A one-dimensional cluster A₂BC with contact forces

The real line holds two bosons A of mass 1, one particle B of mass 9 and a fixed centre C. H = Σpᵢ²/2mᵢ + Σgᵢⱼδ(xᵢ − xⱼ) over six pairs (ħ = 1), where g(AA) = −4, g(AB) = −3, g(AC) = −1 and g(BC) = 1. Is A₂BC stable, and where is the bottom E of its spectrum?

Decimal bounds, including those on the margin of stability, are rounded outwards (lower ones down, upper ones up). Percentages come from the printed bounds.

A pair of reduced mass μ has the cusp exp(−κ|x|), with κ = −μg: κ(AA) = 4 × 1/2 = 2, κ(AB) = 3 × 9/10 = 27/10, κ(AC) = 1 × 1 = 1 and κ(BC) = −1 × 9 = −9. So A₂ is bound at −½ × 2 × 4 = −4, AB is bound at −½ × 27/10 × 3 = −81/20 and AC is bound at −½ × 1 × 1 = −1/2.

Share each particle's kinetic energy equally among its attractive pairs (three for A, two for B), which then have reduced masses μ(AA) = 3/2, μ(AB) = 18/7 and μ(AC) = 3. Dropping the BC repulsion leaves E ≥ −Σμg²/2 = −267/7 ≥ −38.1429.

Barta: E is at least the least Hψ/ψ of any positive ψ. The product ψ of the six cusps cancels every δ, and decays in each gap at the rate a = Σκ of the pairs spanning it. With vᵢ = −∂ᵢ ln ψ/mᵢ, the six orderings up to reflection have
ordering | a | v | Hψ/ψ = −Σ½mv²
AABC | 57/10, 37/5, −7 | −57/10, −17/10, 8/5, 0 | −3249/200 − 289/200 − 288/25 = −2921/100
AACB | 57/10, 37/5, −18/5 | −57/10, −17/10, 0, −2/5 | −3249/200 − 289/200 − 18/25 = −1841/100
ABAC | 57/10, −33/10, −7 | −57/10, 1, 37/10, 0 | −3249/200 − 9/2 − 1369/200 = −2759/100
ABCA | 57/10, −33/10, 57/10 | −57/10, 1, 0, 57/10 | −3249/200 − 9/2 − 3249/200 = −3699/100
ACAB | 57/10, −33/10, −18/5 | −57/10, 0, 3/10, −2/5 | −3249/200 − 9/200 − 18/25 = −1701/100
BAAC | −18/5, −33/10, −7 | 2/5, −3/10, 37/10, 0 | −18/25 − 9/200 − 1369/200 = −761/100
The least value, in ABCA, proves E ≥ −3699/100 = −36.9900. The rate between C and A₂B is −7, so ψ is not normalizable and is no trial state.

The v need not be a gradient. Squaring ∂ᵢ + mᵢvᵢ proves E ≥ −max Σ½mv² whenever the separation speeds of two neighbours, before and after their exchange, add up to at least −2g: 8 for AA, 6 for AB, 2 for AC and −2 for BC. The centre C keeps v = 0. The optimum rounds to this, with v reversed and negated in mirror images.
ordering | v | Σ½mv²
AABC | −5.73, −1.73, 0.83, 0 | 21.01295
AACB | −6.13, −2.13, 0, 0 | 21.0569
ABAC | −5.46, −0.75, 2.69, 0 | 21.0551
ABCA | −4.24, 0.47, 0, 4.69 | 20.9809
ACAB | −5.47, 0, −0.13, 1.16 | 21.0241
BAAC | −1.82, −0.53, 3.47, 0 | 21.0667
In ABCA, for instance, AB has 4.71 + 1.29 = 6 with BACA, BC has −0.47 − 0.47 = −0.94 with ACBA and CA has 4.69 − 2.69 = 2 with ABAC. Hence E ≥ −21.0667.

For an upper bound, let the rate in a gap depend freely on the two groups that it separates: a = 5.2 for A–ABC, 6.5 for B–A₂C, 2.5 for C–A₂B, 7.2 for A₂–BC and 6.1 for AB–AC.
ordering | probability | v | Σ½mv² | contacts Σga
AABC | 0.2207 | −5.2, −2, 47/90, 0 | 16.75 | −20.8 − 21.6 + 2.5 = −39.9
AACB | 0.0849 | −5.2, −2, 0, 13/18 | 17.87 | −20.8 − 7.2 + 6.5 = −21.5
ABAC | 0.2605 | −5.2, −0.1, 3.6, 0 | 20.05 | −15.6 − 18.3 − 2.5 = −36.4
ABCA | 0.1253 | −5.2, −0.1, 0, 5.2 | 27.09 | −15.6 + 6.1 − 5.2 = −14.7
ACAB | 0.1002 | −5.2, 0, −0.4, 13/18 | 15.95 | −5.2 − 6.1 − 19.5 = −30.8
BAAC | 0.2084 | −13/18, 0.4, 3.6, 0 | 8.907 | −19.5 − 24.4 − 2.5 = −46.4
The unrounded entries give E ≤ −17.4306, and sums of 3, 8 and 24 such functions, with identical particles told apart and then symmetrized, give −18.0441, −18.2050 and −18.3778 (1.3 s).

Against E ≤ −18.3778, relative gaps are 108% for shared kinetic energy, 101% for Barta and 14% for the unrounded v, whose bound is −21.0202 (20 ms). Dropping the BC repulsion lowers that to −21.666. Uncertified, the optimum's multipliers (and the trial state) give probability 0.147 (0.243) to ABAC, 0.239 (0.219) to AABC and 0.295 (0.164) to ABCA, the trial state's three likeliest orderings, while ⟨δ⟩ is 3.11 (2.95) for AA, 3.84 (3.65) for AB, 3.28 (2.20) for AC and under 0.01 (1.24) for BC.

The same bound on the fragments gives thresholds of at least −16.6051 for C + A₂B, at least −6.2500 for B + A₂C, at least −5.7550 for A + ABC, −91/20 for AB + AC and −4 for A₂ + BC. So A₂BC is stable, by at least 1.7727, or about 9.6% of |E|.